A gap by homotopy, when a simple bound is too crude: three Zn–H σ bonds and one empty orbital of ZnFH₃²⁻

ZnFH₃²⁻, tetrahedral at the metal. Bond lengths in Å: Zn–H3, Zn–H4, Zn–H5 1.58. We keep 6 electrons in 7 delocalized RHF/def2-SVP orbitals, named by their main parts, and freeze the other 38. Filled in the mean field: 1 = σ(Zn–H3) + σ(Zn–H4) + σ(Zn–H5), 2 = σ(Zn–H3) − σ(Zn–H4) + σ(Zn–H5), 3 = σ(Zn–H3) − σ(Zn–H5). Empty: 4 = sp(Zn), 5 = sp(Zn) − σ*(Zn–H3) − σ*(Zn–H4) − σ*(Zn–H5), 6 = σ*(Zn–H3) − σ*(Zn–H5), 7 = σ*(Zn–H3) − σ*(Zn–H4) + σ*(Zn–H5).
H = Σ h_pq E_pq + ½ Σ (pq|rs) (E_pq E_rs − δ_qr E_ps), where E_pq = a†_p↑ a_q↑ + a†_p↓ a_q↓. It is defined by these rounded integrals, in millihartree, with h_pq = h_qp and (pq|rs) = (qp|rs) = (rs|pq). Any others are small, and are set to zero.
h11 = −1445, h22 = −1302, h33 = −1302, h44 = −679, h55 = −845, h66 = −677, h77 = −677, h14 = 45, h15 = 20, h27 = 83, h36 = 83, h45 = 40
(11|11) = 323, (11|22) = 315, (11|33) = 315, (11|44) = 258, (11|55) = 345, (11|66) = 313, (11|77) = 313, (22|22) = 371, (22|33) = 261, (22|44) = 249, (22|55) = 330, (22|66) = 280, (22|77) = 336, (33|33) = 371, (33|44) = 249, (33|55) = 330, (33|66) = 336, (33|77) = 281, (44|44) = 358, (44|55) = 259, (44|66) = 295, (44|77) = 295, (55|55) = 397, (55|66) = 330, (55|77) = 330, (66|66) = 358, (66|77) = 303, (77|77) = 358
(12|12) = 106, (13|13) = 107, (14|14) = 21, (15|15) = 48, (16|16) = 34, (17|17) = 34, (23|23) = 55, (24|24) = 12, (25|25) = 47, (26|26) = 24, (27|27) = 55, (34|34) = 12, (35|35) = 47, (36|36) = 55, (37|37) = 24, (45|45) = 10, (46|46) = 36, (47|47) = 36, (56|56) = 69, (57|57) = 69, (67|67) = 28
(11|14) = −16, (11|15) = 3, (11|27) = −26, (11|36) = −26, (11|45) = −7, (22|12) = −74, (22|14) = −16, (22|15) = 21, (22|17) = 23, (22|24) = 14, (22|25) = −43, (22|27) = −61, (22|36) = −9, (22|45) = −13, (22|47) = −26, (22|57) = 53, (33|12) = 74, (33|14) = −16, (33|15) = 21, (33|17) = −23, (33|24) = −14, (33|25) = 43, (33|27) = −9, (33|36) = −61, (33|45) = −13, (33|47) = 26, (33|57) = −53, (44|14) = 33, (44|15) = −6, (44|27) = 15, (44|36) = 15, (55|14) = −28, (55|15) = −8, (55|27) = −36, (55|36) = −36, (55|45) = −1, (66|12) = 32, (66|14) = 2, (66|15) = 13, (66|17) = −25, (66|24) = −10, (66|25) = 30, (66|27) = −8, (66|36) = −34, (66|45) = −13, (66|47) = 8, (66|57) = −26, (77|12) = −31, (77|14) = 2, (77|15) = 13, (77|17) = 25, (77|24) = 10, (77|25) = −30, (77|27) = −33, (77|36) = −8, (77|45) = −13, (77|47) = −7, (77|57) = 25
(12|17) = −22, (12|24) = −18, (12|25) = 53, (12|27) = 39, (12|36) = −39, (12|47) = 40, (12|57) = −78, (13|16) = −22, (13|23) = 74, (13|26) = −39, (13|34) = −18, (13|35) = 53, (13|37) = −39, (13|46) = 40, (13|56) = −78, (13|67) = 32, (14|15) = −2, (14|27) = 18, (14|36) = 18, (14|45) = −1, (15|27) = −29, (15|36) = −29, (15|45) = −17, (16|23) = −23, (16|26) = 13, (16|34) = 14, (16|35) = −31, (16|37) = 13, (16|46) = 2, (16|56) = 21, (16|67) = −25, (17|24) = 14, (17|25) = −31, (17|27) = −13, (17|36) = 13, (17|47) = 2, (17|57) = 21, (23|26) = −26, (23|34) = −14, (23|35) = 43, (23|37) = −26, (23|46) = 26, (23|56) = −53, (23|67) = 28, (24|25) = −13, (24|27) = −10, (24|36) = 10, (24|47) = 4, (24|57) = 16, (25|27) = 25, (25|36) = −25, (25|47) = 19, (25|57) = −44, (26|34) = 10, (26|35) = −25, (26|37) = 20, (26|46) = −14, (26|56) = 36, (26|67) = −13, (27|36) = 11, (27|45) = 9, (27|47) = 14, (27|57) = −36, (34|35) = −13, (34|37) = 10, (34|46) = 4, (34|56) = 16, (34|67) = −10, (35|37) = −25, (35|46) = 19, (35|56) = −43, (35|67) = 30, (36|45) = 9, (36|47) = −14, (36|57) = 36, (37|46) = −14, (37|56) = 36, (37|67) = −13, (46|56) = −29, (46|67) = 8, (47|57) = −29, (56|67) = −26

The aim is a proved window on the lowest singlet level of one symmetry, starting from an operator below H whose levels can be written down. The exact low levels and their states were computed first, by diagonalization. No proof relies on them, but they were used to pose the problem, and help to choose the symmetry, where to start, which bounds to try or keep and when to stop. A ket such as |2u2d000⟩ is the normalized, spin-adapted configuration with those occupations n1, n2, …, where u and d are single electrons that raise and lower the running spin by ½ (Condon–Shortley phases, creators in orbital order). Numbers are shown rounded, so 0.00 need not be exactly zero, and bounds are rounded outwards. Any number whose inputs aren't all shown comes from unrounded values, and a list of the lowest or largest may stop within a tie.

Setting up
Every term of H conserves the parity of n3 + n6. E₁ ≤ E₂ ≤ … are the levels of H on the 260 singlet configurations of 6 electrons with n3 + n6 even.
Measure energies from ⟨2220000|H|2220000⟩ = 2h11 + 2h22 + 2h33 + (11|11) + (22|22) + (33|33) + 4(11|22) + 4(11|33) + 4(22|33) − 2(12|12) − 2(13|13) − 2(23|23) = −2·1445 − 2·1302 − 2·1302 + 323 + 371 + 371 + 4·315 + 4·315 + 4·261 − 2·106 − 2·107 − 2·55 = −4005. The mean field of |2220000⟩, F_pq = h_pq + Σ_r n_r [(pq|rr) − ½(pr|rq)], has F11 = −75, F22 = 60, F33 = 59, F44 = 788, F55 = 1023, F66 = 1068 and F77 = 1070, with the rest at most 2 in size.
The lowest diagonal energies:
  |2220000⟩ at 0
  ⟨2u2d000|H|2u2d000⟩ = F44 − F22 − (22|44) + 2(24|24) = 788 − 60 − 249 + 2·12 = 503
  ⟨u22d000|H|u22d000⟩ = F44 − F11 − (11|44) + 2(14|14) = 788 + 75 − 258 + 2·21 = 647
  ⟨2u20d00|H|2u20d00⟩ = F55 − F22 − (22|55) + 2(25|25) = 1023 − 60 − 330 + 2·47 = 727
  |22u00d0⟩ at 783, |2u2000d⟩ at 784

A trial state for E₁
Let ψ be the normalized lowest state in a trial space of selected configurations, with the mean μ (an upper bound), the residual r = (H − μ)ψ and the variance σ² = |r|². Select |2220000⟩. Then μ = 0.0 and σ² = 35400. Adding a configuration f, with residual r and Δ = H_ff − μ, should lower μ by the second-order gain √(Δ²/4 + r²) − Δ/2 ≈ r²/Δ. Each addition cancels its share of σ², but brings new residuals.
Candidates to add:
  |2200200⟩: r = 47, Δ = 1470, gain 1.5, share 6%
  |2200020⟩: r = 55, Δ = 1513, gain 2.0, share 9%
  |2ud0ud0⟩: r = 50, Δ = 1497.5, gain 1.7, share 7%
  |2020200⟩: r = 47, Δ = 1468, gain 1.5, share 6%
  |2020002⟩: r = 55, Δ = 1515, gain 2.0, share 9%
  |u2d0ud0⟩: r = 60, Δ = 1696, gain 2.1, share 10%
  |ud20u0d⟩: r = 60, Δ = 1696, gain 2.1, share 10%
Add all but |2200200⟩ and |2ud0ud0⟩, the best five of these for μ. Then μ = −10.597 and σ² = 21800. Choosing by gain gives μ = −10.6, σ² = 22500. If the first level is E and the second is at least β > μ, then ⟨(H − E)(H − β)⟩ ≥ 0 gives Temple's bound E ≥ μ − σ²/(β − μ), whose last term is the loss.

Dropping every square
For any occupations ν, put ρ_pp = n_p − ν_p and, for p < q, ρ_pq = E_pq + E_qp. With a and b running over these pairs, H = c + Σ u_a ρ_a + W, where W = ½ Σ (a|b) ρ_a ρ_b and u_pq = h_pq + Σ_r [ν_r (pq|rr) − ½(pr|rq)]. Any part of W with a positive definite matrix is a sum of squares and can be dropped, as in Onsager's argument.
Take ν from |2220000⟩, so that u_pq = F_pq + ½ Σ_r (ν_r − 1)(pr|rq):
  u11 = −75 + ½(323 + 106 + 107 − 21 − 48 − 34 − 34) = 124.5
  u22 = 60 + ½(106 + 371 + 55 − 12 − 47 − 24 − 55) = 257
  u33 = 59 + ½(107 + 55 + 371 − 12 − 47 − 55 − 24) = 256.5
  u44 = 788 + ½(21 + 12 + 12 − 358 − 10 − 36 − 36) = 590.5
  u55 = 1023 + ½(48 + 47 + 47 − 10 − 397 − 69 − 69) = 821.5
  u66 = 1068 + ½(34 + 24 + 55 − 36 − 69 − 358 − 28) = 879
  u77 = 1070 + ½(34 + 55 + 24 − 36 − 69 − 28 − 358) = 881
  u14 = 1 + ½(−16 − 18 − 18 − 33 + 17 − 2 − 2) = −35
  u15 = 1 + ½(3 + 53 + 53 + 1 + 8 − 21 − 21) = 39
  u27 = −11.5, u36 = −11.5, u45 = 17.5, u47 = −0.5, u57 = 0.5
There W has the mean ½ Σ (pq|pq)⟨ρ_pq²⟩ = 21 + 48 + 34 + 34 + 12 + 47 + 24 + 55 + 12 + 47 + 55 + 24 = 413, so c = −413. The rounded matrix (a|b) is positive definite, by an exact check, once 0.5 is added to each (pq|pq) with p < q. As ρ_pq² ≤ 4, this shows that W ≥ −½·0.5·4·21 = −21. That leaves the one-electron operator −1710 + Σ u_pq E_pq. Rotating the orbitals within each symmetry to diagonalize u turns its diagonal into 119.6, 256.8, 256.3, 592.2, 824.7, 879.2 and 881.2. The lowest fillings in this sector:
  2220000, one singlet: −1710 + 2·119.58 + 2·256.8 + 2·256.29 = −444.7
  2121000, one singlet: −444.7 − 256.8 + 592.2 = −109.3
  1221000, one singlet: −444.7 − 119.6 + 592.2 = 27.9
  2120100, one singlet: −444.7 − 256.8 + 824.7 = 123.2
  2210010, one singlet: −444.7 − 256.3 + 879.2 = 178.2
  2120001, one singlet: −444.7 − 256.8 + 881.2 = 179.7
So E₁ ≥ −445, E₂ ≥ −110, E₄ ≥ 123 and E₅ ≥ 178. With β = −110, which isn't above μ, there's no bound yet.

Putting the squares back gradually
Call that one-electron operator B. As V = H − B ≥ 0, every level of H(s) = B + sV rises with s. So start from a level of B that is high enough, and raise s, so that the level below rises towards it. A lower bound on that level there holds for all larger s, which leaves one level fewer to follow (Goerisch's and Plum's homotopy).
The eigenvalues θ₁ ≤ θ₂ ≤ … of H in a trial space of selected configurations (Ritz values) bound the levels from above. Their unit vectors φ_k, with the largest coefficient positive, have residuals r_k = (H − θ_k)φ_k outside that space. Lehmann's bound is Temple's for m states at once. If level m + 1 is at least β > θ_m, then levels 1 to m are at least the eigenvalues, in order, of the matrix L_kl = θ_k δ_kl − r_k·r_l/√((β − θ_k)(β − θ_l)). For every s, select the 134 configurations with at most three electrons moved from |2220000⟩. Each bound is L's top eigenvalue. At each stage, scan all the remaining s up to 1, in steps of 0.02, and take the one with the highest bound plus 15s, which favours long steps. The rows show that s, up to two others near it and the one nearest the estimate. The homotopy was run from each of B's levels 3 to 8, in each of three trial spaces. The run below was picked, among those of at most four stages that raise s at least twice, for a wide gap at a low cost. A run with more stages reached β = 186 (computed).
At s = 0, θ₄ = 123 belongs to 0.99|2u20d00⟩ − 0.10|uu2dd00⟩ + …, in which ⟨V⟩ = 616. So it should reach β = 178 near s = 55/616 = 0.09. From the scan:
  s = 0.04: θ₄ = 147.7, L44 = 147.7 − 0.294/30.3 = 147.7, level 4 ≥ 147
  s = 0.08: θ₄ = 172.0, L44 = 171.96 − 1.24/6.04 = 171.8, level 4 ≥ 171
  s = 0.1: θ₄ = 184.0, too far
Take s = 0.08, so E₄ ≥ 171.
At s = 0.08, θ₃ = 79 belongs to 0.99|u22d000⟩ − 0.10|2220000⟩ + …, in which ⟨V⟩ = 625. So it should reach β = 171 near s = 0.08 + 92/625 = 0.23. From the scan:
  s = 0.18: θ₃ = 140.2, L33 = 140.23 − 5.62/30.8 = 140.05, level 3 ≥ 140
  s = 0.22: θ₃ = 164.4, L33 = 164.36 − 8.58/6.64 = 163.1, level 3 ≥ 163
  s = 0.24: θ₃ = 176.3, too far
Take s = 0.22, so E₃ ≥ 163.
At s = 0.22, θ₂ = 27 belongs to 1.00|2u2d000⟩ − 0.06|uu2dd00⟩ + …, in which ⟨V⟩ = 597. So it should reach β = 163 near s = 0.22 + 136/597 = 0.45. From the scan:
  s = 0.36: θ₂ = 108.5, L22 = 108.5 − 40.7/54.5 = 107.8, level 2 ≥ 107
  s = 0.44: θ₂ = 153.9, L22 = 153.94 − 90.0/9.06 = 144.0, level 2 ≥ 144
  s = 0.46: θ₂ = 165.1, too far
Take s = 0.44, so E₂ ≥ 144.

Closing the window on E₁
With β = 144, E₁ ≥ −10.597 − 21800/155 = −152. From here, aim for a window of at most 1 on E₁.

Improving the trial state for E₁
The largest |r| are 54 on |0220200⟩, 52 on |2ud0ud0⟩ and 47 on |2200200⟩. Totals above each cut:
  above 30: 10 configurations, gain 10, share 76%
  above 20: 14 configurations, gain 12, share 86%
  above 10: 24 configurations, gain 14, share 98%
  above 5: 31 configurations, gain 14, share 99%
This step's goal is to bring the window on E₁ below 0.92. Of the cuts on |r| that were tried (50, 30, 20, 10, 5, 3 and 2), take the highest that meets the goal. Add all above 2, and then any whose new residuals are above it, which takes the trial space from six to 93 configurations. Then μ = −25.56 and σ² = 103. So E₁ ≥ −25.56 − 103/170 = −26.17.

Result
So E₁ lies in [−26.17, −25.56], a window of 0.61. Diagonalization gives E₁ = −25.609 and E₂ = 448 (computed).

A second case: two Zn–H σ bonds and one empty orbital of ZnFH₃²⁻ with its Zn–H5 bond stretched to 3.90 Å

ZnFH₃²⁻, tetrahedral at the metal, with its Zn–H5 bond stretched from 1.58 to 3.90 Å. Bond lengths in Å: Zn–H3, Zn–H4 1.58. We keep 4 electrons in 5 delocalized RHF/def2-SVP orbitals, named by their main parts, and freeze the other 40. Filled in the mean field: 1 = σ(Zn–H3) + σ(Zn–H4), 2 = σ(Zn–H3) − σ(Zn–H4). Empty: 3 = sp(Zn), 4 = sp(Zn) − σ*(Zn–H3) − σ*(Zn–H4), 5 = σ*(Zn–H3) − σ*(Zn–H4).
Now H has these integrals:
h11 = −1086, h22 = −984, h33 = −495, h44 = −423, h55 = −278, h13 = 54, h14 = −33, h25 = 123, h34 = 77
(11|11) = 372, (11|22) = 368, (11|33) = 266, (11|44) = 378, (11|55) = 338, (22|22) = 376, (22|33) = 254, (22|44) = 369, (22|55) = 343, (33|33) = 357, (33|44) = 269, (33|55) = 294, (44|44) = 414, (44|55) = 350, (55|55) = 360
(12|12) = 155, (13|13) = 30, (14|14) = 59, (15|15) = 44, (23|23) = 17, (24|24) = 66, (25|25) = 58, (34|34) = 19, (35|35) = 39, (45|45) = 87
(11|13) = −26, (11|14) = 24, (11|25) = −53, (11|34) = −27, (22|13) = −32, (22|14) = 46, (22|25) = −62, (22|34) = −31, (33|13) = 37, (33|14) = −7, (33|25) = 14, (33|34) = 3, (44|13) = −34, (44|14) = 19, (44|25) = −63, (44|34) = −21, (55|13) = −7, (55|14) = 36, (55|25) = −35, (55|34) = −22
(12|15) = −46, (12|23) = −35, (12|24) = 83, (12|35) = 55, (12|45) = −105, (13|14) = −14, (13|25) = 29, (13|34) = 4, (14|25) = −42, (14|34) = −20, (15|23) = 23, (15|24) = −46, (15|35) = −7, (15|45) = 45, (23|24) = −25, (23|35) = −2, (23|45) = 29, (24|35) = 28, (24|45) = −68, (25|34) = 19, (35|45) = −37

The aim is a proved window on the lowest singlet level of one symmetry, starting from an operator below H whose levels can be written down. Again the exact levels and states were used to pose the problem, and help to choose the symmetry, where to start, which bounds to try or keep and when to stop.

Setting up
Every term of H conserves the parity of n2 + n5. E₁ ≤ E₂ ≤ … are the levels of H on the 28 singlet configurations of 4 electrons with n2 + n5 even.
Measure energies from ⟨22000|H|22000⟩ = 2h11 + 2h22 + (11|11) + (22|22) + 4(11|22) − 2(12|12) = −2·1086 − 2·984 + 372 + 376 + 4·368 − 2·155 = −2230. The mean field of |22000⟩ has F11 = −133, F22 = −27, F33 = 498, F44 = 946 and F55 = 982, with the rest at most 1 in size.
The lowest diagonal energies:
  |22000⟩ at 0
  ⟨u2d00|H|u2d00⟩ = F33 − F11 − (11|33) + 2(13|13) = 498 + 133 − 266 + 2·30 = 425
  ⟨2u00d|H|2u00d⟩ = F55 − F22 − (22|55) + 2(25|25) = 982 + 27 − 343 + 2·58 = 782
  ⟨20200|H|20200⟩ = 2F33 − 2F22 + (22|22) + (33|33) − 4(22|33) + 2(23|23) = 2·498 + 2·27 + 376 + 357 − 4·254 + 2·17 = 801

A trial state for E₁
Select |22000⟩. Then μ = 0.0 and σ² = 26600.
Candidates to add:
  |20ud0⟩: r = −35, Δ = 999, gain 1.2, share 5%
  |20020⟩: r = 66, Δ = 1392, gain 3.1, share 16%
  |20002⟩: r = 58, Δ = 1498, gain 2.2, share 13%
  |udu0d⟩: r = −52, Δ = 1369.5, gain 2.0, share 10%
  |ud0ud⟩: r = 88, Δ = 1733.5, gain 4.5, share 29%
  |02020⟩: r = 59, Δ = 1550, gain 2.2, share 13%
  |02002⟩: r = 44, Δ = 1698, gain 1.1, share 7%
Add all but |20ud0⟩ and |02002⟩, the best five of these for μ. Then μ = −15.56 and σ² = 6660.

Dropping every square
Take ν from |22000⟩, so that u_pq = F_pq + ½ Σ_r (ν_r − 1)(pr|rq):
  u11 = −133 + ½(372 + 155 − 30 − 59 − 44) = 64
  u22 = −27 + ½(155 + 376 − 17 − 66 − 58) = 168
  u33 = 498 + ½(30 + 17 − 357 − 19 − 39) = 314
  u44 = 946 + ½(59 + 66 − 19 − 414 − 87) = 748.5
  u55 = 982 + ½(44 + 58 − 39 − 87 − 360) = 790
  u13 = −1 + ½(−26 − 35 − 37 + 20 + 7) = −36.5
  u14 = 19.5, u25 = −0.5, u34 = 8
There W has the mean ½ Σ (pq|pq)⟨ρ_pq²⟩ = 30 + 59 + 44 + 17 + 66 + 58 = 274, so c = −274. The matrix (a|b) is positive definite, by an exact check, so W ≥ 0. That leaves the one-electron operator −738 + Σ u_pq E_pq. Rotating the orbitals within each symmetry to diagonalize u turns its diagonal into 58.2, 168.0, 319.2, 749.2 and 790.0. The lowest fillings in this sector:
  22000, one singlet: −738 + 2·58.175 + 2·168.0 = −285.65
  12100, one singlet: −285.7 − 58.2 + 319.2 = −24.7
  20200, one singlet: −285.7 − 2·168.0 + 2·319.2 = 16.7
  02200, one singlet: −285.7 − 2·58.2 + 2·319.2 = 236.3
  21001, one singlet: −285.7 − 168.0 + 790.0 = 336.3
  12010, one singlet: −285.7 − 58.2 + 749.2 = 405.3
So E₁ ≥ −286, E₂ ≥ −25, E₄ ≥ 236 and E₅ ≥ 336. With β = −25, which isn't above μ, there's no bound yet.

Putting the squares back gradually
For every s, select the 24 configurations with at most three electrons moved from |22000⟩. The homotopy was run from each of B's levels 3 to 8, in each of two trial spaces. The run below was picked, among those of at most four stages that raise s at least twice, for a wide gap at a low cost. A run with more stages reached β = 292 (computed).
At s = 0, θ₄ = 236 belongs to 0.98|02200⟩ − 0.20|u2d00⟩ + …, in which ⟨V⟩ = 693. So it should reach β = 336 near s = 100/693 = 0.14. From the scan:
  s = 0.04: θ₄ = 264.2, L44 = 264.23 − 10.8/71.8 = 264.1, level 4 ≥ 264
  s = 0.12: θ₄ = 321.2, L44 = 321.2 − 108.5/14.8 = 313.9, level 4 ≥ 313
  s = 0.14: θ₄ = 335.7, L44 = 335.6838 − 151.68/0.3162 = −144.0, the other entries lift the top eigenvalue to 125.3, level 4 ≥ 125
  s = 0.16: θ₄ = 350.3, too far
Take s = 0.12, so E₄ ≥ 313.
At s = 0.12, θ₃ = 110 belongs to 0.99|20200⟩ + 0.11|u2d00⟩ + …, in which ⟨V⟩ = 761. So it should reach β = 313 near s = 0.12 + 203/761 = 0.39. From the scan:
  s = 0.34: θ₃ = 269.0, L33 = 269.0 − 303/44.0 = 262.1, level 3 ≥ 262
  s = 0.38: θ₃ = 296.0, L33 = 296.0 − 337/17.0 = 276.2, level 3 ≥ 276
  s = 0.42: θ₃ = 322.6, too far
Take s = 0.38, so E₃ ≥ 276.
At s = 0.38, θ₂ = 142 belongs to 0.98|u2d00⟩ − 0.13|20200⟩ + …, in which ⟨V⟩ = 405. So it should reach β = 276 near s = 0.38 + 134/405 = 0.71. From the scan:
  s = 0.64: θ₂ = 243.1, L22 = 243.1 − 272/32.9 = 234.8, level 2 ≥ 234
  s = 0.68: θ₂ = 258.0, L22 = 258.0 − 343/18.0 = 238.9, level 2 ≥ 238
  s = 0.7: θ₂ = 265.4, L22 = 265.443 − 383.1/10.557 = 229.15, level 2 ≥ 229
  s = 0.72: θ₂ = 272.8, L22 = 272.819 − 425.7/3.181 = 139.0, the other entries lift the top eigenvalue to 139.0, level 2 ≥ 139
Take s = 0.68, so E₂ ≥ 238.

Closing the window on E₁
With β = 238, E₁ ≥ −15.56 − 6660/253.6 = −41.9. From here, aim for a window of at most 5 on E₁.

Improving the trial state for E₁
The largest |r| are 47 on |02002⟩, 42 on |20ud0⟩ and 32 on |02200⟩. Totals above each cut:
  above 30: three configurations, gain 4.1, share 76%
  above 20: four configurations, gain 4.8, share 88%
  above 10: six configurations, gain 5.2, share 95%
  above 5: 11 configurations, gain 5.4, share 99%
This step's goal is to bring the window on E₁ below 4.6. Of the cuts on |r| that were tried (30, 20 and 10), take the highest that meets the goal. Add all above 20, which takes the trial space from six to 10 configurations. Then μ = −20.17 and σ² = 885. So E₁ ≥ −20.17 − 885/258 = −23.61.

Result
So E₁ lies in [−23.61, −20.17], a window of 3.44. Diagonalization gives E₁ = −21.003 and E₂ = 372 (computed).